Four estimates tested against bounds for the transverse-field Ising model on an open chain of four sites

The bonds ⟨ij⟩ are 1–2, 2–3, 3–4. With Pauli matrices, H = Σ J ZᵢZⱼ − Σ h Xᵢ. On which side of the lowest eigenvalue E₀ do the usual estimates from three moments of a state φ fall?
  (a) J = 1 on 2–3 and −2 elsewhere; h = 1; φ is spread over all configurations
  (b) J = 1; h = 4; φ is spread over all configurations
  (c) J = −2 on 2–3 and −1 elsewhere; h = 1 on sites 1, 4 and 2 elsewhere; φ is spread over all configurations

Bounds are rounded outwards (lower ones down, upper ones up), while estimates and Ritz values are rounded to the nearest. Percentages come from the rounded numbers as printed.

(a) No off-diagonal element is positive, so by Perron–Frobenius some ground state is nonnegative and has every symmetry. Up to the site permutation (1 4)(2 3), and flipping all spins, the amplitudes (with their weights) are ψ₁ on ↑↑↑↑ (2), ψ₂ on ↓↑↑↑ (4), ψ₃ on ↑↓↑↑ (4), ψ₄ on ↓↓↑↑ (2), ψ₅ on ↓↑↓↑ (2), ψ₆ on ↓↑↑↓ (2). The weight w counts the configurations that share an amplitude. H is symmetric for the squared norm Σ wψ², and ⟨H⟩ = Σ wψ(Hψ)/Σ wψ². On the amplitudes, H acts as
  (Hψ)₁ = −3ψ₁ − 2ψ₂ − 2ψ₃
  (Hψ)₂ = −ψ₁ + ψ₂ − ψ₄ − ψ₅ − ψ₆
  (Hψ)₃ = −ψ₁ − ψ₃ − ψ₄ − ψ₅ − ψ₆
  (Hψ)₄ = −2ψ₂ − 2ψ₃ − 5ψ₄
  (Hψ)₅ = −2ψ₂ − 2ψ₃ + 3ψ₅
  (Hψ)₆ = −2ψ₂ − 2ψ₃ + 5ψ₆

φ = (1, 1, 1, 1, 1, 1) has Hφ = (−7, −3, −5, −9, −1, 1) and H²φ = (37, 13, 21, 61, 13, 21). Its means of H, H² and H³ are −64/16, 400/16, −2176/16, so its energy is η = −4, with variance σ² = 9 and third central moment κ = 36. In the span of φ and Hφ, the Ritz values are η + y ± √(y² + σ²) with y = κ/(2σ²), here −2 ± √(4 + 9) ≈ −5.606, 1.606, and φ's squared overlap with the lower state is p = [1 + y/√(y² + σ²)]/2 ≈ 0.777.

For any positive ψ, the lowest level is a weighted average of the entry-by-entry ratios Hψ/ψ, as the overlap of ψ with that nonnegative ground state shows. So the least ratio is a lower bound (Barta), while ⟨H⟩ is an upper bound. ψ = (17, 11, 15, 48, 6, 5) gives Hψ = (−103, −65, −91, −292, −34, −27), with ratios of about −6.06, −5.91, −6.07, −6.08, −5.67, −5.4. The least gives E₀ ≥ −73/12 ≥ −6.0834, and ⟨H⟩ = (−3502 − 2860 − 5460 − 28032 − 408 − 270)/(578 + 484 + 900 + 4608 + 72 + 50) ≤ −6.0567.

Hence −6.0834 ≤ E₀ ≤ −6.0567, a gap of 2.5% of the trial energy's depth below the best unsymmetrized configuration (at −5). Numerically (uncertified) E₀ ≈ −6.0578, so the lower bound has 96% of the slack.

Set against that enclosure, the estimates from φ (with the Ritz values and p unrounded) are
  Weinstein, η − σ: −7.000, below E₀
  Temple, η − σ²/(β − η) with the upper Ritz value for β: −5.606, above E₀
  Davidson, which multiplies the lower Ritz value's gain on η by 2 − p: −5.963, above E₀
  connected moments, η − σ⁴/κ: −6.250, below E₀
Temple's formula has returned the lower Ritz value, an upper bound: it needs a β that is at most the second level.

(b) Now
  (Hψ)₁ = 3ψ₁ − 8ψ₂ − 8ψ₃
  (Hψ)₂ = −4ψ₁ + ψ₂ − 4ψ₄ − 4ψ₅ − 4ψ₆
  (Hψ)₃ = −4ψ₁ − ψ₃ − 4ψ₄ − 4ψ₅ − 4ψ₆
  (Hψ)₄ = −8ψ₂ − 8ψ₃ + ψ₄
  (Hψ)₅ = −8ψ₂ − 8ψ₃ − 3ψ₅
  (Hψ)₆ = −8ψ₂ − 8ψ₃ − ψ₆

φ = (1, 1, 1, 1, 1, 1) has Hφ = (−13, −15, −17, −15, −19, −17) and H²φ = (217, 241, 273, 241, 313, 273). Its means of H, H² and H³ are −256/16, 4144/16, −67072/16, so η = −16, with σ² = 3 and κ = 48. The Ritz values are −8 ± √(64 + 3) ≈ −16.185, 0.185, and p ≈ 0.989.

ψ = (40, 45, 51, 45, 58, 51) gives Hψ = (−648, −731, −827, −723, −942, −819), with ratios of about −16.2, −16.24, −16.22, −16.07, −16.24, −16.06. The least gives E₀ ≥ −731/45 ≥ −16.2445, and ⟨H⟩ = (−51840 − 131580 − 168708 − 65070 − 109272 − 83538)/(3200 + 8100 + 10404 + 4050 + 6728 + 5202) ≤ −16.1874.

Hence −16.2445 ≤ E₀ ≤ −16.1874, a gap of 0.43% of the trial energy's depth below the best unsymmetrized configuration (at −3). Numerically E₀ ≈ −16.1877, so the lower bound has over 99% of the slack.

Set against that enclosure, the estimates from φ (with the Ritz values and p unrounded) are
  Weinstein: −17.732, below E₀
  Temple: −16.185, above E₀
  Davidson: −16.1875, undecided
  connected moments: −16.188, undecided

(c) Now
  (Hψ)₁ = −4ψ₁ − 2ψ₂ − 4ψ₃
  (Hψ)₂ = −ψ₁ − 2ψ₂ − 2ψ₄ − 2ψ₅ − ψ₆
  (Hψ)₃ = −2ψ₁ + 2ψ₃ − ψ₄ − ψ₅ − 2ψ₆
  (Hψ)₄ = −4ψ₂ − 2ψ₃
  (Hψ)₅ = −4ψ₂ − 2ψ₃ + 4ψ₅
  (Hψ)₆ = −2ψ₂ − 4ψ₃

φ = (1, 1, 1, 1, 1, 1) has Hφ = (−10, −8, −4, −6, −2, −6) and H²φ = (72, 48, 32, 40, 32, 32). Its means of H, H² and H³ are −96/16, 672/16, −4480/16, so η = −6, with σ² = 6 and κ = 44. The Ritz values are −7/3 ± √(121/9 + 6) ≈ −6.743, 2.076, and p ≈ 0.916.

ψ = (58, 36, 24, 28, 18, 25) gives Hψ = (−400, −247, −164, −192, −120, −168), with ratios of about −6.90, −6.86, −6.83, −6.86, −6.67, −6.72. The least gives E₀ ≥ −200/29 ≥ −6.8966, and ⟨H⟩ = (−46400 − 35568 − 15744 − 10752 − 4320 − 8400)/(6728 + 5184 + 2304 + 1568 + 648 + 1250) = −8656/1263 ≤ −6.8535.

Hence −6.8966 ≤ E₀ ≤ −6.8535, a gap of 1.5% of the trial energy's depth below the best unsymmetrized configuration (at −4). Numerically E₀ ≈ −6.8541, so the lower bound has 99% of the slack.

Set against that enclosure, the estimates from φ (with the Ritz values and p unrounded) are
  Weinstein: −8.449, below E₀
  Temple: −6.743, above E₀
  Davidson: −6.806, above E₀
  connected moments: −6.818, above E₀